Two-sided bounds on the detachment energies of OCl⁻

OCl⁻ has a bond of 1.71 Å, with z pointing from O to Cl. Ĥ is the Coulomb Hamiltonian of 10 electrons (16 more are frozen) in 8 orbitals: 2π⁴ 7σ² 3π⁴ of Hartree–Fock (RHF) in aug-cc-pVDZ, and the span of their 3 most occupied MP2 natural virtuals. Its rounded integrals define a finite-basis problem, not the continuum one. Energies are in eV, with totals counted from E(RHF) = −534.308 Eh. The Fock levels are 2π −7.84 (58% on Cl), 7σ −7.46 (56% on Cl), 3π −3.87 (56% on O), 8σ 14.76 (61% on O) and 4π 28.10. Percentages are uncertified weights of orbitals on atoms and, below, of vectors in excitations i → a of the RHF determinant (only the largest are listed).

ψ is the lowest of 326 ¹A₁ states (in C₂v). Bound the vertical detachment energies I₁ ≤ I₂ ≤ …, counted within each symmetry, to ²B₂ and ²A₁ states of OCl in the same orbitals, with trial spaces of up to n + 1 holes and n particles (1h, 2h1p, …) and sharp floors under higher levels. Bounds are rounded outwards. Widths are taken from the printed bounds; other table entries, intermediate steps and diagnostics use unrounded values.

As exceptions, the intervals for I + ε and comparisons between bounds come from the printed numbers. In the tables, the Ritz value θ₁ is an upper bound, and so is rounded up.

A converged Temple bound fixes ψ's energy at −2.4383. Counted from there, Ritz values θ_j are upper bounds on I_j. Let W be the Gram matrix of their residuals, with W₁₁ = σ₁². Let β_m be level m + 1, rounded down after an untimed diagonalization and proved by a Cholesky factorization, so that I_(m+1) ≥ β_m. If θ_m < β_m, the eigenvalues of the m×m matrix θ_j δ_jk − W_jk/√((β_m − θ_j)(β_m − θ_k)) are lower bounds on I₁ to I_m (Lehmann; Temple for m = 1).

²B₂ has 602 states, beginning with 84% 3π hole, 84% 2π hole, 89% 7σ 3π → 8σ and 74% 3π³ → 8σ², and β₁ = 6.68, β₂ = 12.99 and β₃ = 14.86. The bare 3π hole has θ = 3.871 + 2.438, and 42% of its variance is from 2h1p terms; its largest part is 19% 7σ 3π² → 8σ 4π. At 3h2p, θ₁ = 2.672, θ₂ = 6.907, W₁₁ = 21.03, W₂₂ = 16.59 and |W₁₂| = 5.351. Temple gives I₁ ≥ 2.672 − 21.03/(6.68 − 2.672) ≈ −2.58. For m = 2 the diagonal is 2.672 − 21.03/10.318 = 0.63 and 6.907 − 16.59/6.083 = 4.18, and the coupling 5.351/√(10.318×6.083) = 0.675, so I₁ ≥ 0.50 and I₂ ≥ 4.30.
space | size | ms | θ₁ | σ₁ | I₁ ≥ (m = 1) | I₁ ≥ (m = 2) | I₁ ≥ (m = 3) | I₂ without β₁
1h | 2 | 0.6 | 6.31 | 13.3 | −473 | −57.86 | – | [−18.00, 10.28]
2h1p | 23 | 0.7 | 3.53 | 7.13 | −12.61 | −15.37 | −143 | [−0.96, 8.58]
3h2p | 123 | 1 | 2.68 | 4.59 | −2.58 | 0.50 | −0.40 | [4.30, 6.91]
4h3p | 327 | 4 | 2.42 | 1.46 | 1.91 | 2.18 | 2.22 | [5.93, 6.77]
5h4p | 517 | 11 | 2.396 | 0.580 | 2.317 | 2.363 | 2.368 | [6.659, 6.691]
6h5p | 590 | 14 | 2.3927 | 0.147 | 2.3875 | 2.3905 | 2.3908 | [6.678, 6.689]
At 5h4p, m = 3 is 2.8 times as tight as Temple.

²A₁ has 580 states, beginning with 91% 7σ hole, 87% 3π² → 8σ, 79% 3π² → 8σ and 97% 2π 3π → 8σ, and β₁ = 8.27, β₂ = 8.88 and β₃ = 11.45. The bare 7σ hole has θ = 7.460 + 2.438, and 19% of its variance is from 2h1p terms; its largest part is 27% 7σ 3π² → 4π². At 4h3p, Temple gives I₁ ≥ 7.912 − 1.292²/(8.27 − 7.912) ≈ 3.24.
space | size | ms | θ₁ | σ₁ | I₁ ≥ (m = 1) | I₁ ≥ (m = 2) | I₁ ≥ (m = 3)
1h | 1 | 0.4 | 9.90 | 10.3 | – | – | –
2h1p | 18 | 0.6 | 9.27 | 8.27 | – | – | −41.80
3h2p | 114 | 1 | 8.04 | 3.41 | −40.46 | – | −10.90
4h3p | 316 | 4 | 7.92 | 1.29 | 3.24 | 3.37 | 7.40
5h4p | 501 | 9 | 7.895 | 0.481 | 7.278 | 7.599 | 7.829
6h5p | 572 | 13 | 7.8925 | 0.0356 | 7.8891 | 7.8911 | 7.8921
At 5h4p, m = 3 is 9.3 times as tight as Temple.

The best bounds, including those from β, compare with Koopmans' theorem (ε is the Fock level, as rounded) as follows, for the distinct tabulated levels enclosed to within 2 eV:
state | largest part | I | width/I | Koopmans' −ε | I + ε
1 ²B₂ | 84% 3π hole | [2.3908, 2.3927] | 0.079% | 3.87 | [−1.4792, −1.4773]
2 ²B₂ | 84% 2π hole | [6.68, 6.689] | 0.13% | 7.84 | [−1.160, −1.151]
1 ²A₁ | 91% 7σ hole | [7.8921, 7.8925] | 0.0051% | 7.46 | [0.4321, 0.4325]

So 2 ²B₂ lies at least 1.2031 eV below 1 ²A₁, against Koopmans' order.